Closed-form bounds for a benzenoid C₃₀H₁₆ hydrocarbon of eight rings in the Hubbard model

The molecule is C₃₀H₁₆, with the SMILES c1ccc2c(c1)cc1c3cccc4ccc5c6ccccc6c6ccc2c1c6c5c43. Its 30 carbons, numbered in that order, have one π orbital each, and the 37 bonds are 1–2–3–4–5–6, 7–8–…–30, 1–6, 4–26, 5–7, 8–27, 9–30, 13–30, 16–29, 17–22 and 23–28. The Hamiltonian is H = −t Σ hᵢⱼ + U Σ nᵢ↑nᵢ↓, where hᵢⱼ = Σσ (c†ᵢσ cⱼσ + h.c.) hops along a bond. Here t = 1 and U = 3, so energies are in units of t.

We bracket E₀, the lowest energy of this finite lattice model with 30 π electrons, from the bond graph and its spectrum. Working figures are rounded, while bounds come from interval arithmetic.

Bounds are rounded outwards (lower ones down, upper ones up), and working figures to the nearest. Gaps and percentages come from the printed bounds, and a percentage after “at least” is rounded down.

The graph is bipartite, with the 15 atoms 1, 3, 5, 8, 10, 12, 14, 16, 18, 20, 22, 24, 26, 28 and 30 on one sublattice and 15 on the other, so by Lieb's theorem the ground state has spin 0. Its adjacency matrix A has no zero eigenvalues, and the eigenvalues are ±x, where y = x² solves y¹⁵ − 37y¹⁴ + 608y¹³ − … − 1369 = 0. So x = 2.6845, 2.3530, 2.2421, 1.9568, 1.7678, 1.6358, 1.4798, 1.2947, 1.2346, 1 (three times), 0.8077, 0.6454 and 0.3744. Dropping the repulsion gives E₀ ≥ −2Σx ≥ −42.954.

At half filling the repulsion equals 1.5Σ(nᵢ − 1)². Give each atom all of its repulsion and half of each hop. Its d neighbours act as one orbital with hopping √d/2, so that star's lowest energy is 0.75 − √(0.5625 + d). With 16 of degree 2 and 14 of degree 3, E₀ ≥ −16×0.8508 − 14×1.1375 = −29.5378.

Langer and Mattis's bound splits H − 22.5 by spin, into two copies of Tσ + 0.75Σsᵢ(nᵢσ − ½), where Tσ is one spin's hopping and sᵢ = 2nᵢ,−σ − 1 = ±1 is conserved. With s the diagonal matrix of those signs, each is at least −½tr√(A² + 0.5625 − 0.75(As + sA)). Changing sign on one sublattice reverses only the last term, so by concavity it can be dropped:
E₀ ≥ 22.5 − tr√(A² + 0.5625) ≈ 22.5 − 2(2.7873 + 2.4696 + 2.3642 + 2.0956 + 1.9203 + 1.7995 + 1.6590 + 1.4962 + 1.4446 + 3×1.2500 + 1.1022 + 0.9895 + 0.8383) = −26.9326, and the certified bound is E₀ ≥ −26.933.

For upper bounds, let the two spins fill the negative levels of −A with opposite staggered potentials ±Δ. At Δ = 0.8, with ω = √(x² + Δ²), each eigenvalue ±x contributes −x²/ω to the hopping energy and Δ/ω to the total staggered moment.

x | eigenvalues | ω | x²/ω | Δ/ω
2.6845 | 2 | 2.801 | 2.573 | 0.286
2.3530 | 2 | 2.485 | 2.228 | 0.322
2.2421 | 2 | 2.381 | 2.111 | 0.336
1.9568 | 2 | 2.114 | 1.811 | 0.378
1.7678 | 2 | 1.940 | 1.611 | 0.412
1.6358 | 2 | 1.821 | 1.469 | 0.439
1.4798 | 2 | 1.682 | 1.302 | 0.476
1.2947 | 2 | 1.522 | 1.101 | 0.526
1.2346 | 2 | 1.471 | 1.036 | 0.544
1.0000 | 6 | 1.281 | 0.781 | 0.625
0.8077 | 2 | 1.137 | 0.574 | 0.704
0.6454 | 2 | 1.028 | 0.405 | 0.778
0.3744 | 2 | 0.883 | 0.159 | 0.906

The hopping energy is −37.446, and the moment per atom is m = 0.5321. Each atom's double occupancy is (1 − mᵢ²)/4, and uneven moments only lower the total, so this spin-density wave's repulsion is at most 22.5(1 − m²) ≈ 16.130, and E₀ ≤ −21.315. A self-consistent unrestricted determinant reaches −21.363, with |n↑ − n↓| = 0.62 (7), 0.60 (12), 0.59 (6, 10, 14), 0.58 (3, 15, 18, 21, 24, 25), 0.57 (1, 2), 0.56 (11, 19, 20), 0.48 (8, 16), 0.47 (4, 9, 17, 22, 23, 26), 0.46 (5, 13, 27, 28, 29) and 0.45 (30) on the atoms in brackets.

The free determinant Φ can also be mixed with Σ(nᵢ↑ − ½)(nᵢ↓ − ½)Φ. Φ's bond orders pᵢⱼ = (sign A)ᵢⱼ run from 0.418 on 8–9 to 0.744 on 14–15. Before rounding, they have Σp⁴ = 4.837 over all pairs and Σp³ = 7.681 over bonds. By Wick's theorem the new state has norm² v = (30 + 2×4.837)/16 = 2.480, and lies (42.953 + 2×7.681)/(4v) = 5.879 above Φ. This two-state mixture has about −20.453 + 2.9395 − √(2.9395² + 9v), and gives E₀ ≤ −23.077.

A product of singlets puts the six-electron ground state on the hexagons {1, 2, 3, 4, 5, 6}, {9, 10, 11, 12, 13, 30}, {17, 18, 19, 20, 21, 22} and {23, 24, 25, 26, 27, 28} (at most −4.4333 each) and the two-electron one on 7–8, 14–15 and 16–29 (1.5 − √6.25 = −1.0000 each). The other 10 bonds average to zero, so E₀ ≤ −20.733.

With the two-state mixture, −26.933 ≤ E₀ ≤ −23.077, a gap of 17% of that state's binding energy from separate atoms. A matrix-product state of bond dimension 200 reaches −24.478, so at least 36% of that gap is on the upper side. Redoing the closed-form constructions at other U, with Δ retuned (to 0, the free determinant, for U ≤ 2), gives:

U | E₀ ≥ | ≤ spin-density wave | ≤ two-state mixture | ≤ product of singlets | gap to the best of these
0.5 | −39.415 | −39.203 | −39.307 | −34.397 | 0.27%
1 | −36.282 | −35.453 | −35.848 | −31.089 | 1.2%
2 | −31.056 | −27.953 | −29.321 | −25.345 | 5.9%
4 | −23.639 | −16.910 | −16.964 | −17.160 | 38%
8 | −15.428 | −9.022 | 7.051 | −9.608 | 61%
16 | −8.733 | −4.595 | 54.621 | −4.979 | 75%